The saturation field of the spin-(1, ½) XXZ two-leg ladder

Each cell n ∈ ℤ has spins aₙ and bₙ of lengths 1 and ½ (ħ = 1), and

H = H₀ − h Sᶻ_total, with H₀ = Σₙ [−(aˣₙaˣₙ₊₁ + aʸₙaʸₙ₊₁) − (bˣₙbˣₙ₊₁ + bʸₙbʸₙ₊₁) − 2 (aᶻₙaᶻₙ₊₁ + bᶻₙbᶻₙ₊₁) + aˣₙbˣₙ + aʸₙbʸₙ + 2 aᶻₙbᶻₙ].

Bracket h_sat, the least h at which the polarized state is a ground state.

Bounds and percentage ranges are rounded outwards (lower ends down, upper ends up), but values after ≈ are rounded to the nearest. Excesses come from the printed numbers.

The polarized state has ⟨H₀⟩ = −2 × 1 − 2 × 1/4 + 2 × 1/2 = −1.5 per cell. A magnon (one spin lowered by a step) of momentum k costs an eigenvalue of h + T, where the Hermitian matrix T has

T_aa = 3 − 2 cos k, T_bb = −cos k, T_ab = 0.5√2.

With u = cos k, det(h + T) = h² − 3uh + 3h + 2u² − 3u − 0.5. This is h² − 1.5 at k = 0 and h² + 6h + 4.5 at k = π. Over all k, the largest root in h occurs at k = 0. Below it a magnon lowers the energy, so h_sat ≥ h₁ = √6/2 ≈ 1.22474.

For each spin let ν = s − Sᶻ and β = S⁺/√(2s). Then, summing the quadratic form over sites, H = const + β†(h + T)β + V, with

V = Σₙ [−2 [ν(aₙ)ν(aₙ₊₁) + ν(bₙ)ν(bₙ₊₁)] + 2 ν(aₙ)ν(bₙ) + (h + 3) ν(aₙ)(ν(aₙ) − 1)/2].

Magnons attract through ν(aₙ)ν(aₙ₊₁) and ν(bₙ)ν(bₙ₊₁), so h₁ might not suffice.

N magnons that change H₀ by E prove h_sat ≥ −E/N. A site named twice is lowered twice. On Bloch sums of the magnon pairs b₁a₂, b₁b₂, b₁b₃ and b₁b₄ with momentum 0, H₀ changes by [[3, 0.5√2, 0, 0], [0.5√2, −2, −1, 0], [0, −1, 0, −1], [0, 0, −1, 0]], with lowest level at most −2.5527, so h_sat ≥ 1.2763, above h₁. Each row below limits the span from the first magnon to the last, in sites ordered a₁, b₁, a₂, …, which cramps the larger N.

N | greatest span | states | momentum | mean span | h_sat ≥ | above h₁?
2 | 48 | 97 | 0 | 2.9 | 1.39805 | yes
3 | 24 | 600 | 0 | 4.7 | 1.55967 | yes
4 | 12 | 644 | 0 | 6.5 | 1.67296 | yes
5 | 8 | 404 | 0 | 8.0 | 1.66690 | yes
6 | 6 | 144 | 0 | 5.7 | 0.02252 | no

The four magnons favour b₁b₂b₃b₄ (73%), b₁b₂b₃b₅ (6.9%) and b₁b₃b₄b₅ (6.9%), with the rest spread over other configurations. A matrix-product state of bond dimension 16 has ⟨H₀⟩ ≤ −3.576928 and ⟨Sᶻ⟩ ≥ 0.499999 per cell, which gives h_sat ≥ (−1.5 + 3.576928)/(1.5 − 0.499999) ≥ 2.07692.

From above, H is the sum of the translates of

K = −(aˣ₁aˣ₂ + aʸ₁aʸ₂) − (bˣ₁bˣ₂ + bʸ₁bʸ₂) − 2 (aᶻ₁aᶻ₂ + bᶻ₁bᶻ₂) + (1/2) (aˣ₁bˣ₁ + aʸ₁bʸ₁ + aˣ₂bˣ₂ + aʸ₂bʸ₂) + aᶻ₁bᶻ₁ + aᶻ₂bᶻ₂ − h[(1/2) (aᶻ₁ + aᶻ₂ + bᶻ₁ + bᶻ₂)],

whose polarized state lies below all its states with 1, 2, 3 and 4 magnons beyond h ≈ 1.225, 2.0838, 0.531 and 1.042 respectively (no larger number needs more than the highest of these), so h_sat ≤ 2.0838. Longer runs of sites, and added terms that cancel between translates, give these upper bounds:

best cluster tried of each length | equal shares | best terms added | excess over 2.07692 | time
a₁…b₂ | 2.0838 | 2.0838 | 0.33% | 0.05 s
b₁…b₃ | 2.447 | 2.0781 | 0.057% | 0.09 s
a₁…b₃ | 2.0847 | 2.0781 | 0.057% | 0.2 s
b₁…b₄ | 2.378 | 2.07712 | 0.0096% | 0.7 s

So 2.07692 ≤ h_sat ≤ 2.07712, which exceeds h₁ by 69.5 to 69.6%. The lower bound comes from the matrix-product state, and the upper from the row b₁…b₄, by separate certificates that are not printed.

With coupling g on aᶻₙbᶻₙ, and 2, 3 and 4 magnons kept within spans of only 32, 16 and 10 sites, which can understate or hide their binding:

g | h₁ | reached at | from 2 to 4 magnons | best upper bound on b₁…b₄
1 | (−3 + √17)/4 ≈ 0.2808 | k = 0 | 0.6842 (N = 4) | 1.0855
3 | (3 + √33)/4 ≈ 2.1861 | k = 0 | 2.6592 (N = 4) | 3.0708
4 | (3 + √11)/2 ≈ 3.1583 | k = 0 | 3.6509 (N = 4) | 4.0655
6 | (6 + 3√2)/2 ≈ 5.1213 | k = 0 | 5.6387 (N = 4) | 6.0574